Choosing operators to bound an observable: 5 electrons in 4 orbitals of HOCH₂···H···SH with H1 1.32 Å from C and 1.56 Å from S

The reacting complex HOCH₂···H···SH, with H1 1.32 Å from C and 1.56 Å from S, in a straight line. We keep 5 electrons in 4 delocalized ROHF/def2-SVP orbitals of the doublet, named by their main parts, and freeze the other 30. Filled in the mean field: 1 = σ(C–H1–S) + s(S), 2 = σ(C–H1–S) − s(S). Half filled: 3 = sp(C) + p(S). Empty: 4 = σ*(C–H1–S).

Let a_p and b_p remove an up and a down electron from orbital p, and E_pq = a_p†a_q + b_p†b_q. Then H = Σ h_pq E_pq + ½ Σ (pq|rs) (E_pq E_rs − δ_qr E_ps) is defined by these rounded integrals, with h_pq = h_qp and (pq|rs) = (qp|rs) = (rs|pq). Any others are set to zero. That can drop small repulsion integrals, apart from their mean field, which we add to h. With that and the rounding, this H is only a model of the active space. Energies are in millihartree.
h11 = −2337, h22 = −2016, h33 = −1684, h44 = −1311, h12 = −16, h13 = 142, h14 = 25, h23 = 32, h24 = 166, h34 = 134
(11|11) = 490, (11|22) = 407, (11|33) = 379, (11|44) = 408, (22|22) = 416, (22|33) = 373, (22|44) = 426, (33|33) = 379, (33|44) = 401, (44|44) = 561
(12|12) = 118, (13|13) = 65, (14|14) = 54, (23|23) = 103, (24|24) = 85, (34|34) = 85
(11|12) = −13, (11|13) = −65, (11|23) = −27, (11|24) = −62, (11|34) = −60, (22|12) = 14, (22|13) = 7, (22|14) = −27, (22|23) = 5, (22|24) = −38, (22|34) = −16, (33|12) = 26, (33|13) = −10, (33|14) = 6, (33|23) = 19, (33|24) = −4, (33|34) = 4, (44|12) = 117, (44|14) = −52, (44|23) = 85, (44|24) = −76, (44|34) = 39
(12|13) = 2, (12|14) = −37, (12|23) = 81, (12|24) = −41, (12|34) = 50, (13|14) = −15, (13|23) = 24, (13|24) = 28, (13|34) = 37, (14|23) = −2, (14|24) = 47, (14|34) = 6, (23|24) = −3, (23|34) = 74, (24|34) = 33

E₀ is the lowest energy of this finite-basis H for 5 electrons with total spin 1/2. ⟨H⟩ is linear in the moments γ_pq = ⟨E_pq⟩ and Γ(pq|rs) = ⟨E_pq E_rs⟩ − δ_qr γ_ps, the spin-free one- and two-electron reduced density matrices (RDMs). As H is real, we can take the state to be real, with γ_pq = γ_qp and Γ(pq|rs) = Γ(rs|pq) = Γ(qp|sr). Minimizing ⟨H⟩ over all values of the moments that meet a chosen set of necessary conditions is a semidefinite program, and gives a lower bound (the variational 2-RDM method, or bootstrap).

Our operators are the excitations E_pq, the triplet excitations M_pq = √6 b_p†a_q, the singlet pairs S_pq = b_q a_p + b_p a_q, the triplet pairs T_pq = √6 a_q a_p, the hole pairs S† and T†, and c_p = √2 a_p and c†. The square roots only clear fractions. Averaging a state over all directions of its spin leaves γ and Γ unchanged, so we always do so, for trial states too. Then γ and Γ determine the averages of our operators' products. Normal ordering gives
⟨E_pq†E_rs⟩ = δ_pr γ_qs + Γ(qp|rs)
⟨S_pq†S_rs⟩ = Γ(pr|qs) + Γ(ps|qr)
⟨T_pq†T_rs⟩ = Γ(pr|qs) − Γ(ps|qr)
For holes, add 2δ_pq w_rs + 2δ_rs w_pq − δ_ps w_rq − δ_rq w_ps to each Γ(pq|rs), where w = δ − γ.

The N-representability conditions that we impose are:
- Sum rules, two for the number of electrons and one for the total spin: Σ γ_pp = 5, Σ_r Γ(pq|rr) = 4γ_pq and Σ Γ(pq|qp) = −4.
- Box bounds: 0 ≤ γ_pp ≤ 2, 0 ≤ Γ(pp|qq) ≤ 4, and any other γ is within ±1 and Γ within ±2.
- ⟨A†A⟩ ≥ 0 for each single operator A above.
- The square O†O has ⟨O†O⟩ ≥ 0 for every real combination O of the operators in a chosen basis, so that their moment matrix ⟨A†B⟩ is positive semidefinite. It has a block for each type of operator, and the constant 1 counts as type E. Complete blocks give the P (S, T), Q (S†, T†) and G (E, M) conditions.

This H is small enough to diagonalize, so we do that first. To make a trial state, we take the main kets of the exact lowest state, and optimize and round their amplitudes. This trial state, which we don't normalize, gives an upper bound. In its kets, pq creates the singlet pair a_p†b_q† + a_q†b_p†, pp creates a_p†b_p†, and a lone p creates a_p†.
ψ = 100|11 22 3⟩ − 6|11 44 3⟩ − 4|11 23 4⟩ + 4|11 34 2⟩ + 3|12 44 3⟩ − 3|22 44 3⟩ + 2|11 44 2⟩ − 2|13 22 4⟩ + 2|22 34 1⟩ + 2|24 33 1⟩
Its energy is U ≈ −6778.824, and its correlation energy, counted from its first ket, is 23. The orbitals hold 1.99, 1.98, 1.00 and 0.03 electrons. By the gap we mean U minus the lower bound, and by a gain or loss a rise or fall of the lower bound. We also solve with complete blocks beforehand, and use that bound and E₀ to judge our progress and decide when to stop.

We want to bound X = γ33 in the lowest state with this number and spin. It is the number of electrons in orbital 3, and is 1.0004 in ψ. That lowest state has ⟨H⟩ ≤ U, so we add that to the conditions, and find the least and the greatest X that they allow. We start from the 42 operators that come nearest to annihilating ψ, add 3 by a greedy search for the energy's bound, and drop 10 that add little to it. That gives this basis:
Complete blocks: S†
Block E: E12, E14, E21, E24, E32, E34, E44
Block M: M11, M12, M13, M14, M21, M22, M24, M44
Block S: S14, S24, S33, S34, S44
Block T†: all but T34†

We first find the interval that complete blocks allow, so that we can stop if ours gets nearly as narrow. At each step we look for single operators or groups of up to three that would rule out the solution at either end, and shortlist them by cheap estimates that use ψ. We try each candidate by solving for both ends again, and keep the one that narrows the interval most per operator. Those that we show or work through are picked afterwards: the winner, the best for each end and for the energy, and a sample that favours the better ones. We give each with the lowest eigenvalue that its block would have at each end's solution, and with what it would gain for the energy's own lower bound. The ends are rounded outwards, and their rises and falls follow from the rounded ends. Choices are made before rounding, and ties or very near ties are broken arbitrarily. Gains, losses and computed bounds follow from the rounded gaps, so a very small gain or loss shows as zero. Moments, matrix entries, weights and other diagnostics are each rounded from unrounded values, so they can disagree in the last digits, or show as zero when small. Numbers are computed in floating point unless they are called proved. Proved bounds are also rounded outwards, and the proof rounds U up. By the minimizer we mean the optimal moments, taken near their analytic centre if they aren't unique.

Step 1. Now 0.9544 ≤ X ≤ 1.0768, and the gap is 15.40. We try 24 candidates, and show 10.
The solution with the greatest X has Γ(14|23) = 0.14 (0.02 in ψ; coefficient −4 in ⟨H⟩, counting every term with this moment) and Γ(11|14) = −0.12 (0.00 in ψ; coefficient 0 in ⟨H⟩). For A = E14, B = E32 and C = E11,
⟨A†A⟩ = γ44 + Γ(14|41) = 0.024
⟨A†B⟩ = Γ(14|23) = 0.139, ⟨B†B⟩ = γ22 + Γ(23|32) = 0.93
⟨A†C⟩ = γ14 + Γ(11|14) = −0.23, ⟨B†C⟩ = Γ(11|23) = 0.41, ⟨C†C⟩ = γ11 + Γ(11|11) = 3.94
So O = A − 0.2B + 0.1C has ⟨O†O⟩ = −0.017, against 0.076 in ψ.
add | eigenvalue at the least X | at the greatest | rise of the least X | fall of the greatest | gain for the energy
E11 | −0.0069 | −0.023 | 0.0009 | 0.0060 | 1.23
E31 | −0.041 | −0.11 | 0.0067 | 0.0235 | 4.63
E41 | −0.0017 | −0.011 | 0.0004 | 0.0034 | 0.72
M32 | −0.010 | −0.022 | 0.0015 | 0.0017 | 0.26
M33, M42 | −0.054 | −0.047 | 0.0089 | 0.0103 | 2.18
M33, M42, M43 | −0.061 | −0.047 | 0.0118 | 0.0116 | 2.58
S11, S12, S22 | −0.046 | −0.074 | 0.0072 | 0.0224 | 3.38
S12, S22 | −0.038 | −0.060 | 0.0049 | 0.0168 | 2.54
S13, S23 | −0.081 | −0.045 | 0.0150 | 0.0132 | 2.92
S23 | −0.056 | −0.016 | 0.0107 | 0.0021 | 0.79
We keep E31, which moves an electron from σ(C–H1–S) + s(S) to sp(C) + p(S).

Step 2. Now 0.9611 ≤ X ≤ 1.0533, and the gap is 10.77. We try 25 candidates, and show 10.
The solution with the greatest X has Γ(24|24) = −0.22 (−0.12 in ψ; coefficient 85 in ⟨H⟩), Γ(13|24) = −0.12 (−0.04 in ψ; coefficient 56 in ⟨H⟩), Γ(24|42) = −0.024 (−0.015 in ψ; coefficient 85 in ⟨H⟩), γ11 = 1.99, γ22 = 1.92, γ44 = 0.041, Γ(13|31) = −1.04 and Γ(13|42) = 0.00. For O = E24 + 0.1 E31 + 0.1 E42,
⟨O†O⟩ = [γ44 + Γ(24|42)] + 0.01[γ11 + Γ(13|31)] + 0.01[γ22 + Γ(24|42)] + 0.2Γ(13|24) + 0.2Γ(24|24) + 0.02Γ(13|42) = 0.017 + 0.010 + 0.019 − 0.024 − 0.044 + 0.000 = −0.022, against 0.0091 in ψ.
add | at the least | at the greatest | rise | fall | energy
1 | −0.0041 | −0.00051 | 0.0004 | 0.0002 | 0.07
E13, E42 | −0.022 | −0.038 | 0.0060 | 0.0140 | 2.63
E33 | −0.0044 | −0.00073 | 0.0004 | 0.0002 | 0.07
E41 | −0.0027 | −0.0091 | 0.0008 | 0.0026 | 0.22
E42 | −0.013 | −0.034 | 0.0038 | 0.0119 | 2.21
M32 | −0.0049 | −0.000080 | 0.0007 | 0.0000 | 0.12
S11 | −0.0079 | −0.0087 | 0.0007 | 0.0017 | 0.39
S11, S22, S23 | −0.072 | −0.091 | 0.0174 | 0.0167 | 3.54
S13 | −0.0047 | −0.0018 | 0.0006 | 0.0011 | 0.04
S23 | −0.056 | −0.044 | 0.0093 | 0.0040 | 1.24
We keep E42, which moves an electron from σ(C–H1–S) − s(S) to σ*(C–H1–S).

Step 3. Now 0.9649 ≤ X ≤ 1.0414, and the gap is 8.56. We try 25 candidates, and show 10.
The solution with the least X has Γ(24|34) = −0.056 (−0.02 in ψ; coefficient 66 in ⟨H⟩), Γ(34|43) = −0.029 (−0.001 in ψ; coefficient 85 in ⟨H⟩), Γ(34|44) = −0.007 (0.003 in ψ; coefficient 78 in ⟨H⟩), Γ(22|33) = 1.90, Γ(23|32) = −0.93, Γ(23|34) = −0.138, Γ(24|33) = −0.043, Γ(33|44) = 0.041 and Γ(44|44) = 0.008. For O = S34 + 0.7 S44 + 0.3 S23,
⟨O†O⟩ = [Γ(33|44) + Γ(34|43)] + 0.98Γ(44|44) + 0.09[Γ(22|33) + Γ(23|32)] + 2.8Γ(34|44) + 0.6[Γ(23|34) + Γ(24|33)] + 0.84Γ(24|34) = 0.012 + 0.008 + 0.087 − 0.020 − 0.109 − 0.047 = −0.069, against 0.043 in ψ.
add | at the least | at the greatest | rise | fall | energy
1 | −0.0093 | −0.00021 | 0.0020 | 0.0001 | 0.15
E11 | −0.0094 | −0.00019 | 0.0019 | 0.0001 | 0.15
E13, E41, E43 | −0.019 | −0.022 | 0.0135 | 0.0190 | 3.86
E13, E43 | −0.014 | −0.017 | 0.0063 | 0.0104 | 1.71
E33 | −0.010 | −0.00040 | 0.0021 | 0.0002 | 0.14
E41 | −0.010 | −0.010 | 0.0066 | 0.0074 | 1.97
M41 | −0.0040 | −0.0040 | 0.0005 | 0.0003 | 0.14
M42 | −0.0021 | −0.0038 | 0.0003 | 0.0003 | 0.07
S23 | −0.048 | −0.055 | 0.0092 | 0.0022 | 0.31
T34† | −0.019 | −0.012 | 0.0035 | 0.0022 | 0.58
We keep E41, which moves an electron from σ(C–H1–S) + s(S) to σ*(C–H1–S).

Step 4. Now 0.9715 ≤ X ≤ 1.0340, and the gap is 6.59. We try 24 candidates, and show 8.
The solution with the least X has Γ(34|43) = −0.025 (−0.001 in ψ; coefficient 85 in ⟨H⟩), Γ(24|34) = −0.062 (−0.02 in ψ; coefficient 66 in ⟨H⟩), Γ(24|33) = −0.042 (0.00 in ψ; coefficient −8 in ⟨H⟩), Γ(22|33) = 1.92, Γ(23|32) = −0.94, Γ(23|34) = −0.124, Γ(33|44) = 0.033, Γ(34|44) = −0.005 and Γ(44|44) = 0.019. For O = S34 + 0.5 S44 + 0.2 S23,
⟨O†O⟩ = [Γ(33|44) + Γ(34|43)] + 0.5Γ(44|44) + 0.04[Γ(22|33) + Γ(23|32)] + 2Γ(34|44) + 0.4[Γ(23|34) + Γ(24|33)] + 0.4Γ(24|34) = 0.008 + 0.010 + 0.039 − 0.010 − 0.066 − 0.025 = −0.044, against 0.019 in ψ.
add | at the least | at the greatest | rise | fall | energy
E13 | −0.0075 | −0.0029 | 0.0022 | 0.0011 | 0.39
E13, E23, E43 | −0.016 | −0.027 | 0.0088 | 0.0133 | 2.15
E13, E43 | −0.014 | −0.017 | 0.0069 | 0.0116 | 1.89
E33 | −0.0081 | −0.00026 | 0.0018 | 0.0001 | 0.06
E43 | −0.0055 | −0.010 | 0.0033 | 0.0067 | 0.92
S11 | −0.00074 | −0.0046 | 0.0002 | 0.0007 | 0.04
S22 | −0.0057 | −0.020 | 0.0008 | 0.0030 | 0.15
S23 | −0.040 | −0.10 | 0.0075 | 0.0027 | 0.36
We keep S23, which takes a singlet pair from σ(C–H1–S) − s(S) and sp(C) + p(S).

Step 5. Now 0.9790 ≤ X ≤ 1.0313, and the gap is 6.23. We try 23 candidates, and show 9.
The solution with the greatest X has Γ(34|34) = −0.046 (0.00 in ψ; coefficient 85 in ⟨H⟩), Γ(22|22) = 1.90, Γ(23|23) = 0.00, Γ(24|24) = −0.168, Γ(33|33) = 0.065 and Γ(44|44) = 0.032. For O = S44 + 0.6 S33 + 0.1 S22,
⟨O†O⟩ = 2Γ(44|44) + 0.72Γ(33|33) + 0.02Γ(22|22) + 2.4Γ(34|34) + 0.4Γ(24|24) + 0.24Γ(23|23) = 0.064 + 0.047 + 0.038 − 0.110 − 0.067 + 0.000 = −0.028, against 0.020 in ψ.
add | at the least | at the greatest | rise | fall | energy
E43 | −0.0040 | −0.0053 | 0.0016 | 0.0046 | 0.72
E13, E43 | −0.010 | −0.011 | 0.0035 | 0.0090 | 1.61
E22 | −0.011 | −0.00035 | 0.0015 | 0.0001 | 0.02
E23 | −0.0053 | −0.0030 | 0.0020 | 0.0016 | 0.17
M23 | −0.00011 | −0.0035 | 0.0000 | 0.0004 | 0.04
M33, M41, M42 | −0.035 | −0.0075 | 0.0054 | 0.0006 | 0.38
M43 | −0.00023 | −0.0018 | 0.0000 | 0.0002 | 0.02
S13 | −0.011 | −0.0049 | 0.0026 | 0.0015 | 0.28
S22 | −0.026 | −0.020 | 0.0019 | 0.0029 | 0.30
We keep E43, which moves an electron from sp(C) + p(S) to σ*(C–H1–S).

Step 6. Now 0.9806 ≤ X ≤ 1.0267, and the gap is 5.51. We try 21 candidates, and show 8.
The solution with the greatest X has Γ(34|34) = −0.040 (0.00 in ψ; coefficient 85 in ⟨H⟩), Γ(22|22) = 1.91, Γ(23|23) = 0.00, Γ(24|24) = −0.164, Γ(33|33) = 0.055 and Γ(44|44) = 0.030. For O = S44 + 0.6 S33 + 0.1 S22,
⟨O†O⟩ = 2Γ(44|44) + 0.72Γ(33|33) + 0.02Γ(22|22) + 2.4Γ(34|34) + 0.4Γ(24|24) + 0.24Γ(23|23) = 0.060 + 0.040 + 0.038 − 0.096 − 0.066 + 0.000 = −0.024, against 0.020 in ψ.
add | at the least | at the greatest | rise | fall | energy
E13 | −0.0060 | −0.0073 | 0.0019 | 0.0044 | 0.89
E22 | −0.014 | −0.00054 | 0.0017 | 0.0003 | 0.03
M32 | −0.0015 | −0.0011 | 0.0001 | 0.0001 | 0.01
M33, M42 | −0.025 | −0.00018 | 0.0021 | 0.0001 | 0.00
S11, S12, S22 | −0.045 | −0.034 | 0.0035 | 0.0052 | 0.55
S12 | −0.012 | −0.011 | 0.0006 | 0.0015 | 0.16
S13 | −0.0068 | −0.0036 | 0.0016 | 0.0009 | 0.25
S22 | −0.027 | −0.019 | 0.0013 | 0.0020 | 0.19
We keep E13, which moves an electron from sp(C) + p(S) to σ(C–H1–S) + s(S).

Step 7. Now 0.9825 ≤ X ≤ 1.0223, and the gap is 4.62. We try 22 candidates, and show 10.
The solution with the least X has Γ(44|44) = 0.0018 (0.013 in ψ), Γ(11|11) = 1.99, Γ(12|13) = 0.00, Γ(14|14) = −0.082, Γ(22|33) = 1.93, Γ(23|32) = −0.95 and Γ(24|34) = −0.023. For O = S44 + 0.05 S23 + 0.04 S11,
⟨O†O⟩ = 2Γ(44|44) + 0.0025[Γ(22|33) + Γ(23|32)] + 0.0032Γ(11|11) + 0.2Γ(24|34) + 0.16Γ(14|14) + 0.008Γ(12|13) = 0.0036 + 0.0025 + 0.0064 − 0.0046 − 0.0131 + 0.0000 = −0.0052, against 0.022 in ψ.
add | at the least | at the greatest | rise | fall | energy
E22 | −0.016 | −0.00035 | 0.0020 | 0.0001 | 0.06
M33, M41, M42 | −0.042 | −0.0094 | 0.0064 | 0.0015 | 0.63
E23 | −0.0042 | −0.0032 | 0.0011 | 0.0016 | 0.19
M33, M42 | −0.024 | −0.00043 | 0.0020 | 0.0000 | 0.01
M41, M42 | −0.018 | −0.0067 | 0.0011 | 0.0010 | 0.19
S11 | −0.0064 | −0.0040 | 0.0004 | 0.0003 | 0.04
S11, S12, S22 | −0.047 | −0.030 | 0.0037 | 0.0033 | 0.30
S12, S22 | −0.041 | −0.025 | 0.0024 | 0.0025 | 0.17
S22 | −0.026 | −0.015 | 0.0013 | 0.0012 | 0.09
T34† | −0.0068 | −0.0028 | 0.0004 | 0.0006 | 0.25
We keep M33, M41 and M42.

Step 8. Now 0.9889 ≤ X ≤ 1.0208, and the gap is 3.99. We try 20 candidates, and show 8.
The solution with the greatest X has Γ(34|34) = −0.0350 (0.000 in ψ; coefficient 85 in ⟨H⟩), Γ(11|22) = 3.90, Γ(12|21) = −1.94, Γ(13|23) = 0.001, Γ(14|24) = −0.082, Γ(33|33) = 0.043 and Γ(44|44) = 0.0292. For O = S44 + 0.7 S33 + 0.1 S12,
⟨O†O⟩ = 2Γ(44|44) + 0.98Γ(33|33) + 0.01[Γ(11|22) + Γ(12|21)] + 2.8Γ(34|34) + 0.4Γ(14|24) + 0.28Γ(13|23) = 0.0584 + 0.0421 + 0.0196 − 0.0980 − 0.0328 + 0.0003 = −0.0104, against 0.024 in ψ.
add | at the least | at the greatest | rise | fall | energy
E23 | −0.0017 | −0.0037 | 0.0002 | 0.0011 | 0.07
M32 | −0.0012 | −0.00066 | 0.0001 | 0.0002 | 0.07
M43 | −0.0045 | −0.0036 | 0.0009 | 0.0003 | 0.31
S12 | −0.00089 | −0.0079 | 0.0002 | 0.0007 | 0.07
S12, S13, S22 | −0.010 | −0.026 | 0.0015 | 0.0032 | 0.32
S12, S22 | −0.0094 | −0.024 | 0.0006 | 0.0026 | 0.18
S13 | −0.0033 | −0.0034 | 0.0007 | 0.0004 | 0.12
S22 | −0.0028 | −0.016 | 0.0003 | 0.0015 | 0.10
We keep S22, which takes a singlet pair from σ(C–H1–S) − s(S).

Step 9. Now 0.9892 ≤ X ≤ 1.0193, and the gap is 3.89. We try 19 candidates, and show 8.
The solution with the least X has Γ(34|43) = −0.016 (−0.001 in ψ; coefficient 85 in ⟨H⟩). For A = S34, B = S23 and C = S13,
⟨A†A⟩ = Γ(33|44) + Γ(34|43) = 0.0216
⟨A†B⟩ = Γ(23|34) + Γ(24|33) = −0.1384, ⟨B†B⟩ = Γ(22|33) + Γ(23|32) = 0.99
⟨A†C⟩ = Γ(13|34) + Γ(14|33) = −0.066, ⟨B†C⟩ = Γ(12|33) + Γ(13|32) = 0.00, ⟨C†C⟩ = Γ(11|33) + Γ(13|31) = 0.98
So O = A + 0.14B + 0.07C has ⟨O†O⟩ = −0.0022, against 0.0047 in ψ.
add | at the least | at the greatest | rise | fall | energy
1 | −0.0025 | −0.00066 | 0.0003 | 0.0002 | 0.05
E33 | −0.0025 | −0.00071 | 0.0003 | 0.0003 | 0.05
M32 | −0.0012 | −0.00088 | 0.0001 | 0.0002 | 0.09
M43 | −0.0045 | −0.0023 | 0.0009 | 0.0003 | 0.33
S11 | −0.0020 | −0.0041 | 0.0001 | 0.0004 | 0.06
S11, S12, S13 | −0.013 | −0.015 | 0.0018 | 0.0023 | 0.30
S12 | −0.0062 | −0.010 | 0.0003 | 0.0011 | 0.08
S13 | −0.0038 | −0.0032 | 0.0007 | 0.0005 | 0.14
We keep S11, S12 and S13.

Step 10. Now 0.9910 ≤ X ≤ 1.0170, and the gap is 3.59. We try 15 candidates, and show 6.
add | at the least | at the greatest | rise | fall | energy
1 | −0.0019 | −0.00024 | 0.0002 | 0.0001 | 0.03
E22 | −0.0019 | −0.00023 | 0.0002 | 0.0001 | 0.03
E22, E23 | −0.0021 | −0.0025 | 0.0005 | 0.0008 | 0.17
E23 | −0.0018 | −0.0016 | 0.0003 | 0.0006 | 0.12
M32 | −0.00018 | −0.0010 | 0.0001 | 0.0002 | 0.08
M43 | −0.0039 | −0.0027 | 0.0008 | 0.0003 | 0.45
We keep M43, which moves an electron from sp(C) + p(S) to σ*(C–H1–S) and flips its spin.

Step 11. Now 0.9918 ≤ X ≤ 1.0167, and the gap is 3.14. We try 14 candidates, and show 10.
add | at the least | at the greatest | rise | fall | energy
1 | −0.0016 | −0.00018 | 0.0000 | 0.0001 | 0.01
E11 | −0.0015 | −0.00018 | 0.0000 | 0.0001 | 0.01
E11, E23 | −0.0027 | −0.0033 | 0.0004 | 0.0009 | 0.18
E22, E23 | −0.0027 | −0.0033 | 0.0004 | 0.0010 | 0.18
E23 | −0.0023 | −0.0022 | 0.0003 | 0.0006 | 0.13
E33 | −0.0016 | −0.00019 | 0.0000 | 0.0001 | 0.01
M23 | −0.0030 | −0.0021 | 0.0002 | 0.0001 | 0.29
M23, M32, M34 | −0.0037 | −0.0064 | 0.0003 | 0.0013 | 0.49
M31 | −0.00059 | −0.00079 | 0.0001 | 0.0001 | 0.02
M32 | −0.0016 | −0.0011 | 0.0000 | 0.0002 | 0.12
We keep E23, which moves an electron from sp(C) + p(S) to σ(C–H1–S) − s(S).

Step 12. Now 0.9921 ≤ X ≤ 1.0161, and the gap is 3.01. We try 10 candidates, and show 8.
The solution with the least X has γ14 = 0.006 (0.000 in ψ; coefficient 50 in ⟨H⟩) and γ44 = 0.039 (0.026 in ψ). For A = T12†, B = T24† and C = T34†,
⟨A†A⟩ = 6 − 3γ11 − 3γ22 + Γ(11|22) − Γ(12|21) = 0.0036
⟨A†B⟩ = 3γ14 + Γ(12|24) − Γ(14|22) = 0.0063, ⟨B†B⟩ = 6 − 3γ22 − 3γ44 + Γ(22|44) − Γ(24|42) = 0.013
⟨A†C⟩ = Γ(13|24) − Γ(14|23) = −0.098, ⟨B†C⟩ = −3γ23 + Γ(23|44) − Γ(24|43) = 0.02, ⟨C†C⟩ = 6 − 3γ33 − 3γ44 + Γ(33|44) − Γ(34|43) = 2.95
So O = A − 0.5B + 0.04C has ⟨O†O⟩ = −0.0034, against 0.0059 in ψ.
add | at the least | at the greatest | rise | fall | energy
1 | −0.0015 | −0.00077 | 0.0001 | 0.0004 | 0.05
E11 | −0.0015 | −0.00076 | 0.0001 | 0.0003 | 0.05
E33 | −0.0015 | −0.00077 | 0.0001 | 0.0003 | 0.05
M23 | −0.0032 | −0.0061 | 0.0003 | 0.0006 | 0.30
M23, M32, M34 | −0.0041 | −0.010 | 0.0004 | 0.0018 | 0.51
M32 | −0.0020 | −0.0010 | 0.0000 | 0.0003 | 0.09
M34 | −0.00087 | −0.0034 | 0.0000 | 0.0006 | 0.06
T34† | −0.0036 | −0.00050 | 0.0004 | 0.0001 | 0.09
We keep M23, which moves an electron from sp(C) + p(S) to σ(C–H1–S) − s(S) and flips its spin.

Step 13. Now 0.9924 ≤ X ≤ 1.0155, and the gap is 2.710. We try 8 candidates.
The solution with the least X has γ44 = 0.039 (0.026 in ψ) and γ14 = 0.0020 (0.0000 in ψ; coefficient 50 in ⟨H⟩). For A = T12†, B = T24† and C = T34†,
⟨A†A⟩ = 6 − 3γ11 − 3γ22 + Γ(11|22) − Γ(12|21) = 0.0041
⟨A†B⟩ = 3γ14 + Γ(12|24) − Γ(14|22) = 0.0068, ⟨B†B⟩ = 6 − 3γ22 − 3γ44 + Γ(22|44) − Γ(24|42) = 0.012
⟨A†C⟩ = Γ(13|24) − Γ(14|23) = −0.092, ⟨B†C⟩ = −3γ23 + Γ(23|44) − Γ(24|43) = 0.02, ⟨C†C⟩ = 6 − 3γ33 − 3γ44 + Γ(33|44) − Γ(34|43) = 2.95
So O = A − 0.5B + 0.04C has ⟨O†O⟩ = −0.0031, against 0.0059 in ψ.
add | at the least | at the greatest | rise | fall | energy
M34 | −0.0010 | −0.0034 | 0.0000 | 0.0007 | 0.098
1 | −0.0019 | −0.0010 | 0.0002 | 0.0005 | 0.022
E11 | −0.0019 | −0.0010 | 0.0002 | 0.0005 | 0.022
E22 | −0.0019 | −0.00094 | 0.0002 | 0.0004 | 0.022
E33 | −0.0018 | −0.0010 | 0.0002 | 0.0005 | 0.021
M31 | −0.00062 | −0.00064 | 0.0001 | 0.0001 | 0.026
M32 | −0.0020 | −0.00093 | 0.0001 | 0.0002 | 0.051
T34† | −0.0031 | −0.00037 | 0.0003 | 0.0001 | 0.075
We keep M34, which moves an electron from σ*(C–H1–S) to sp(C) + p(S) and flips its spin.

Step 14. Now 0.9924 ≤ X ≤ 1.0148, and the gap is 2.612. We try 7 candidates.
The solution with the least X has γ44 = 0.038 (0.026 in ψ) and γ14 = 0.0016 (0.0000 in ψ; coefficient 50 in ⟨H⟩). For A = T12†, B = T24† and C = T34†,
⟨A†A⟩ = 6 − 3γ11 − 3γ22 + Γ(11|22) − Γ(12|21) = 0.0048
⟨A†B⟩ = 3γ14 + Γ(12|24) − Γ(14|22) = 0.0070, ⟨B†B⟩ = 6 − 3γ22 − 3γ44 + Γ(22|44) − Γ(24|42) = 0.012
⟨A†C⟩ = Γ(13|24) − Γ(14|23) = −0.094, ⟨B†C⟩ = −3γ23 + Γ(23|44) − Γ(24|43) = 0.020, ⟨C†C⟩ = 6 − 3γ33 − 3γ44 + Γ(33|44) − Γ(34|43) = 2.95
So O = A − 0.5B + 0.04C has ⟨O†O⟩ = −0.0028, against 0.0059 in ψ.
add | at the least | at the greatest | rise | fall | energy
E33 | −0.0020 | −0.0011 | 0.0002 | 0.0005 | 0.029
1 | −0.0020 | −0.0010 | 0.0002 | 0.0005 | 0.029
E11 | −0.0020 | −0.0010 | 0.0002 | 0.0005 | 0.029
E22 | −0.0020 | −0.0010 | 0.0003 | 0.0004 | 0.028
M31 | −0.00064 | −0.00075 | 0.0002 | 0.0000 | 0.023
M32 | −0.0012 | −0.0017 | 0.0001 | 0.0005 | 0.108
T34† | −0.0027 | −0.00037 | 0.0003 | 0.0001 | 0.067
We keep E33, which counts the electrons in sp(C) + p(S).

We have added 18 operators. We stop here, because little is left to gain in this way. A greedy search for the energy's bound, in which we allow larger groups, would have added E13, E22, E23, E31, E33, E41, E42, E43, M23, M32, M33, M34, M41, M42, M43, S12, S22 and T34† instead.
basis | least X | greatest X | energy's gap
chosen for X | 0.9926 | 1.0143 | 2.583
chosen for the energy | 0.9921 | 1.0149 | 2.488
complete | 0.9934 | 1.0135 | 2.297

For a proof, we bound H + fX from below with our basis, where 1/|f| is about the multiplier of the energy condition at each end. The certificates, rounded to rational numbers and verified in exact arithmetic, prove that in every state with this number and spin:
⟨H⟩ + 430X ≥ −6351.968, so ⟨H⟩ ≤ −6778.823 gives X ≥ 0.9926.
⟨H⟩ − 240X ≥ −7022.248, so ⟨H⟩ ≤ −6778.823 gives X ≤ 1.0143.
So we have proved 0.9926 ≤ X ≤ 1.0143 in the lowest state of this H with this number and spin. The exact state from our earlier diagonalization has X ≈ 1.0002.